Grand potential of free fermions on a three-dimensional net with coordination 4 and 6 at T = 1/2

The infinite net has sites A, B, C and D in each cell (r₁,r₂,r₃). The bonds are A–B, A–C(0,1,−1), A–D, A–D(0,0,−1), B–C, B–D(1,0,0), B–D(1,0,−1), C–D, C–D(1,−1,0) and their translates, where a bare letter means cell 0. Spinless fermions hop with the one-particle matrix h, whose elements are −1 on every bond, at zero chemical potential. With Boltzmann's constant 1, bound W = −T ln 2 − Ω, where Ω is the grand potential per site.

Bounds are rounded outwards (lower ones down, upper ones up), and the gaps between them come from the printed numbers.

Over h's eigenvalues ε, Ω = ⟨ε⟩/2 − T⟨ln 2cosh(ε/2T)⟩. So W is the mean of g(x) = (1/2) ln cosh(√x) over the spectrum of x = h². As a sum of T ln(1 + x/ν²) over Matsubara frequencies ν, g has derivatives of alternating sign. The absolute entries of h map the site weights (2, 2, 2, 3) to (10, 10, 10, 12), at most 5 times as much, so x ≤ 25.

Summing the squares in a row of hᵏ gives the diagonal of h²ᵏ.
At A and B, h²: 4×1² = 4; h⁴: 4² + 3×2² + 10×1² = 38; h⁶: 11² + 10² + 9² + 8² + 4² + 2×3² + 13×2² + 14×1² = 466; h⁸: 38² + 28² + 26² + 24² + 18² + 2×17² + 5×16² + 14² + 12² + 2×7² + 6×5² + 7×4² + 8×3² + 14×2² + 18×1² = 6508.
At C, h²: 4×1² = 4; h⁴: 4² + 2×2² + 12×1² = 36; h⁶: 2×10² + 2×8² + 4×3² + 14×2² + 12×1² = 432; h⁸: 36² + 2×24² + 4×17² + 6×16² + 2×14² + 2×8² + 2×5² + 10×4² + 10×3² + 14×2² + 16×1² = 6032.
At D, h²: 6×1² = 6; h⁴: 6² + 4×2² + 10×1² = 62; h⁶: 2×11² + 4×10² + 2×4² + 4×3² + 12×2² + 14×1² = 772; h⁸: 62² + 2×30² + 2×28² + 2×18² + 4×17² + 4×16² + 4×7² + 2×6² + 10×5² + 8×4² + 10×3² + 8×2² + 14×1² = 10822.

For k = 0, 1, …, the moments mₖ = ⟨xᵏ⟩ begin 1, 9/2, 87/2, 534, 14935/2, 113637, 1833000, 30830017. The means of (25 − x)xᵏ begin 41/2, 69, 1107/2, 11765/2, 146101/2, 1007925.

A Gauss, Radau or Lobatto rule replaces the spectrum by a few weighted nodes with the same moments up to order K, fixing none, one or both ends of x's range as nodes. The others are the roots of a polynomial that is orthogonal under the weight which vanishes at those ends. The rule integrates a Hermite interpolant of g, whose remainder has one sign, so rules with a node at 0 give lower bounds and the others upper bounds.
K = 1: Lobatto gives (41/50) g(0) + (9/50) g(25), so W ≥ 0.387.
   Gauss gives g(9/2), so W ≤ 0.722.
K = 2: Radau gives (31/58) g(0) + (27/58) g(29/3), so W ≥ 0.562.
   Radau gives 0.9476 g(138/41) + (93/1774) g(25) ≈ 0.553 + 0.113, so W ≤ 0.666.
K = 3: Lobatto gives 0.47593 g(0) + 0.50663 g(369/46) + 0.017439 g(25) ≈ 0 + 0.5427 + 0.0376, so W ≥ 0.580.
   Gauss, from the roots of 31x² − 451x + 681, gives 0.74935 g(1.7113) + 0.25065 g(12.837) ≈ 0.2569 + 0.3623, so W ≤ 0.620.
K = 4: Radau, from the roots of 681x² − 13833x + 52907, gives 0.3834 g(0) + 0.4830 g(5.110) + 0.1336 g(15.20) ≈ 0 + 0.381 + 0.214, so W ≥ 0.595.
   Radau, from the roots of 26343x² − 329599x + 398121, gives 0.68909 g(1.3545) + 0.303854 g(11.1573) + 0.007057 g(25) ≈ 0.1942 + 0.4024 + 0.0152, so W ≤ 0.612.
K = 5: Lobatto, from the roots of 398121x² − 7138083x + 23318582, gives 0.3531 g(0) + 0.466209 g(4.29625) + 0.17766 g(13.633) + 0.002999 g(25) ≈ 0 + 0.32525 + 0.26647 + 0.00646, so W ≥ 0.5981.
   Gauss, from the roots of 121692x³ − 3111351x² + 18757219x − 14047245, gives 0.5809 g(0.8702) + 0.34211 g(7.8940) + 0.077004 g(16.803) ≈ 0.11142 + 0.36265 + 0.13115, so W ≤ 0.6053.

Gaps are relative to the last row's midpoint, W ≈ 0.603, and some odd K are skipped.
K | W ≥ | W ≤ | gap/W
6 | 0.6010 | 0.6042 | 0.53%
7 | 0.6016 | 0.6031 | 0.25%
8 | 0.60224 | 0.60287 | 0.10%
10 | 0.60247 | 0.60261 | 0.023%
12 | 0.602517 | 0.602549 | 0.0053%
14 | 0.6025268 | 0.6025339 | 0.0012%
These rules and 14 exact moments took 0.5 s. The high-temperature series begins 9/8 − 29/16 + 89/15 − 50779/2016 ≈ −19.94, with growing terms. Over a range of T, K = 8 gives:
T | W ≥ | W ≤
2 | 0.257541 | 0.257542
1 | 0.430111 | 0.430116
1/2 | 0.60224 | 0.60287
1/4 | 0.7228 | 0.7307
1/8 | 0.789 | 0.812

The derivatives of ½√x tanh(√x/2T) and of √x alternate too. At K = 14, the first gives the energy −0.821509 ≤ ⟨H − μN⟩ ≤ −0.821438 per site, hence for the entropy s = (⟨H − μN⟩ − Ω)/T, 0.25518 ≤ s ≤ 0.25534. The second gives −0.890 ≤ Ω ≤ −0.874 at T = 0.